How low can the lattice energy of rigid-ion MgGeO₃ be, over all crystal structures?

Ions are modelled as classical hard spheres with central point charges: Mg²⁺ of radius 0.7 Å, Ge⁴⁺ of radius 0.5 Å and O²⁻ of radius 1.4 Å. Two ions that don't overlap have the energy Z_i Z_j/r, with r in Å, so the unit is e²/(4πε₀ Å), about 14.4 eV. The radii only define a model, which needn't reproduce a real compound. Bound E₀, the infimum of the Ewald energy per formula unit over all periodic arrangements with the composition MgGeO₃, at any density and with any cell.

Bounds are rounded outwards (lower ones down, upper ones up), and the separate crystals' energies up. Gaps come from the printed bounds, as does the final percentage saved, which is rounded up.

Onsager spreads each charge over its ion's surface. By Newton's theorem no pair energy changes, and the total with the self-energies Z²/(2R) is a nonnegative field energy. So E₀ ≥ −(4/0.7 + 16/0.5 + 12/1.4)/2 ≈ −(5.7143 + 32 + 8.5714)/2 ≥ −23.2. Shells of like sign may overlap, since that only lowers their repulsion. So the cations' shells can grow by δ if the anions' shrink by δ. The best δ solves 4/(0.7 + δ)² + 16/(0.5 + δ)² = 12/(1.4 − δ)², and δ = 0.56 gives E₀ ≥ −(4/1.26 + 16/1.06 + 12/0.84)/2 ≈ −(3.1746 + 15.0943 + 14.2857)/2 ≥ −16.28.

The contact distances are Mg–Mg 1.4, Mg–Ge 1.2, Mg–O 2.1, Ge–Ge 1, Ge–O 1.9, O–O 2.8, and the radius ratios are 0.50 and 0.36. Each structure type (or its antitype) below has its free parameters tuned within a range and is shrunk until ions touch. Only the nearest shells are listed.
type | O around Mg | O around Ge | touching, to 0.5% | volume (Å³) | E, at most
tilted perovskite (c/a = 2.6) | 3 at 2.10, 6 at 2.80 | 6 at 1.98, 6 at 3.88 | Mg–O, O–O | 55.2 | −12.841
ilmenite (c/a = 3) | 6 at 2.10, 3 at 3.46 | 3 at 1.90, 3 at 2.10 | Mg–O, Ge–O, O–O | 51.9 | −12.745
cubic perovskite | 12 at 2.80, 24 at 4.85 | 6 at 1.98, 24 at 4.43 | O–O | 62.1 | −12.503
BaNiO₃ (c/a = 0.8) | 12 at 2.86–2.88, 15 at 4.93–4.94 | 6 at 1.98, 6 at 3.80 | O–O | 65.8 | −11.599
The first is R-3c (hexagonal axes) with a = 5.280 and c/a = 2.598, Mg at (0, 0, 1/4), Ge at (0, 0, 0), O at (0.398, 0, 1/4). Separate crystals, MgO (rock salt type, −3.3286) + GeO₂ (rutile type, −9.6114), give −12.940, which is lower.
The tilted perovskite type lies 3.439 above the better smearing bound. No shells overlap in it, so all of that is field energy.

More generally, replace each pair energy by a smooth h_ij(r) that is no larger beyond contact. If the matrix of Fourier transforms ĥ_ij(k) is positive semidefinite, the sum of h over all pairs and self-pairs is a sum of squares over k, so E₀ ≥ −[h_MgMg(0) + h_GeGe(0) + 3h_OO(0)]/2. A semidefinite program takes h_ij as a Gaussian-smoothed pair energy plus a polynomial in r² times a Gaussian, and interval arithmetic verifies it. Its dual is the relaxed optimum, a set of neighbour shells (uncertified, and counted only above 0.02 neighbours) that no crystal need have. Gaps are relative to the best lattice energy found.
method | O touching Mg | O touching Ge | h_MgMg(0), h_GeGe(0), h_OO(0) | lower bound | gap | seconds (per Gaussian width)
ionic radii | – | – | 5.714, 32.000, 2.857 | −23.2 | 79% | –
shifted radii | – | – | 3.175, 15.094, 4.762 | −16.28 | 26% | –
degree 3 | 3.5 | 7.99 | 2.472, 11.268, 4.795 | −14.07 | 8.7% | 1.9
degree 7 | 3.38 | 7.12 | 2.42151, 11.03316, 4.63577 | −13.681 | 5.7% | 3.1
degree 15 | 3.37 | 7.01 | 2.430, 11.076, 4.597 | −13.649 | 5.5% | 5.3
degree 23 | 3.37 | 7.01 | 2.430, 11.077, 4.596 | −13.648 | 5.5% | 9.6
So −13.648 ≤ E₀ ≤ −12.940.

nearest shells | relaxed optimum | tilted perovskite type
Mg around Mg | 8.76 at 3.62, 0.84 at 4.39 | 6 at 3.81, 6 at 5.28
Ge around Mg | 1.69 at 3.43, 7.38 at 5.57 | 6 at 3.26, 2 at 3.43
O around Mg | 3.37 at 2.10, 7.88 at 3.81 | 3 at 2.10, 6 at 2.80
Ge around Ge | 11 at 3.24, 2.38 at 3.93 | 6 at 3.81, 6 at 5.28
O around Ge | 7.01 at 1.90, 19.5 at 3.60 | 6 at 1.98, 6 at 3.88
O around O | 12.6 at 2.80, 10.2 at 4.19 | 8 at 2.80, 2 at 3.16
Without the hard cores between like charges, the bound falls to −14.55, and the optimum has O–O pairs at 2.23.

So forming MgGeO₃ from the separate crystals above can save at most 5.5% of their lattice energy.